45 particles with the Gaussian core exp(−2r²) in a periodic 2D cell

45 identical classical particles lie in a periodic cell of area 45, which is a 1 : 2 rectangle. They and their images interact by v(r) = exp(−2r²). Enclose e₀, the least value of the energy per particle e.

Bounds, including those on the frustration, are rounded outwards (lower ones down, upper ones up). Gaps come from the printed bounds.

The edges are 4.743, 9.487, and the wave exp(2πik·x) with indices (n₁ n₂) has k² = q/90, where q = 4n₁² + n₂². Take Ewald's split v = s + w with w = v and s = 0, as this Gaussian is wide, and let a hat denote the Fourier transform. Then e = b + ½ Σ s(r) + ½ Σ m ŵ(k). The first sum is over a particle's partners and images, averaged over particles, and the second over k ≠ 0, with m = |Σ exp(2πik·x)|²/2025. The constant is b = [ŵ(0) − w(0)]/2 = 0.285398. Both sums are nonnegative, so e₀ ≥ 0.2853.

A Bravais lattice fits if its reciprocal basis has integer indices with determinant ±45. The best found are:
basis | q | first three r (partners) | ½ Σ m ŵ | e, at most
(2 −9) (5 0) | 97, 100 | 1.038 (2), 1.054 (2), 1.14 (2) | 0.01680 | 0.30220
(4 −5) (1 10) | 89, 104 | 0.994 (2), 1.075 (2), 1.179 (2) | 0.01884 | 0.30424
(1 9) (5 0) | 85, 100 | 0.972 (2), 1.054 (2), 1.269 (2) | 0.02195 | 0.30735
(0 9) (5 4) | 81, 116 | 0.949 (2), 1.135 (2), 1.179 (2) | 0.02288 | 0.30828
None of 304 numerical descents beats the first.

Following Delsarte and Yudin, move a function g(x) = Σ g_k cos(2πk·x)/45 from the first sum to the second. Both stay nonnegative if g lies below s summed over images and g_k ≥ −ŵ(k), and the bound rises by [g₀ − g(0)]/2. Linear programs find g, and Taylor bounds on boxes prove the inequality. Gaps are relative to the 0.0168 between b and the upper bound. Unused waves have g_k = 0, so their ½ Σ m ŵ is dropped, which is listed for the best trial on the same scale. The relaxed (dual) optimum can give an unused wave an impossible m ≤ −0.002, and the first with k² < 5.5 is named.
q up to | waves | lower bound | gap | dropped | violated | seconds
29 | 46 | no gain | – | 100% | m(3 2) = −0.026 | 0.04
53 | 88 | no gain | – | 100% | m(3 8) = −0.0046 | 0.04
100 | 158 | 0.2857 | 98% | 15% | m(5 4) = −0.030 | 0.6
200 | 318 | 0.30103 | 7.0% | under 0.1% | m(3 13) = −0.12 | 0.4
296 | 474 | 0.30144 | 4.5% | under 0.1% | m(2 17) = −0.033 | 1.6
452 | 714 | 0.30146 | 4.4% | under 0.1% | m(2 21) = −0.083 | 3.4
So 0.30146 ≤ e₀ ≤ 0.30220.

Some waves of the best certificate, with m averaged over those related by symmetry (uncertified; 0 means zero within the solvers' tolerance):
indices | number | q | k | ŵ | ŵ + g_k | m, relaxed | m, trial
(0 1) | 2 | 1 | 0.105 | 1.49 | 1.35 | 0 | 0
(0 2) | 2 | 4 | 0.211 | 1.26 | 1.13 | 0 | 0
(1 0) | 2 | 4 | 0.211 | 1.26 | 1.13 | 0 | 0
(0 9) | 2 | 81 | 0.949 | 0.0185 | 0.00387 | 0 | 0
(1 9) | 4 | 85 | 0.972 | 0.0149 | 0.00207 | 0 | 0
(3 7) | 4 | 85 | 0.972 | 0.0149 | 0.00217 | 0 | 0
(4 5) | 4 | 89 | 0.994 | 0.0119 | 0.00097 | 0 | 0
(2 9) | 4 | 97 | 1.038 | 0.00770 | 0 | 0.095 | 0.50
(0 10) | 2 | 100 | 1.054 | 0.00653 | 0 | 0.065 | 0
(3 8) | 4 | 100 | 1.054 | 0.00653 | 0 | 0.24 | 0
(4 6) | 4 | 100 | 1.054 | 0.00653 | 0 | 0.20 | 0
(5 0) | 2 | 100 | 1.054 | 0.00653 | 5.5×10⁻⁶ | 0 | 1
(5 1) | 4 | 101 | 1.059 | 0.00618 | 0 | 0.072 | 0
(1 10) | 4 | 104 | 1.075 | 0.00524 | 0 | 0.26 | 0
(5 2) | 4 | 104 | 1.075 | 0.00524 | 0 | 0.18 | 0
(5 3) | 4 | 109 | 1.101 | 0.00399 | 0 | 0.21 | 0
(4 7) | 4 | 113 | 1.121 | 0.00320 | 0 | 0.12 | 0
(2 10) | 4 | 116 | 1.135 | 0.00272 | 0 | 0.10 | 0
(5 4) | 4 | 116 | 1.135 | 0.00272 | 1.3×10⁻⁵ | 0 | 0
(3 9) | 4 | 117 | 1.140 | 0.00257 | 6.5×10⁻⁶ | 0 | 0.50
(7 9) | 4 | 277 | 1.754 | 3.98×10⁻⁷ | 2.4×10⁻⁵ | 0 | 0.50
Over all waves, and from unrounded values, the trial's ½ Σ (ŵ + g_k) m is 5% of the gap, with 3% from (7 9), and its pairs' s − g is the rest.

The infinite triangular crystal has e = 0.301194. This cell provably frustrates it, by between 0.00026 and 0.0011 per particle.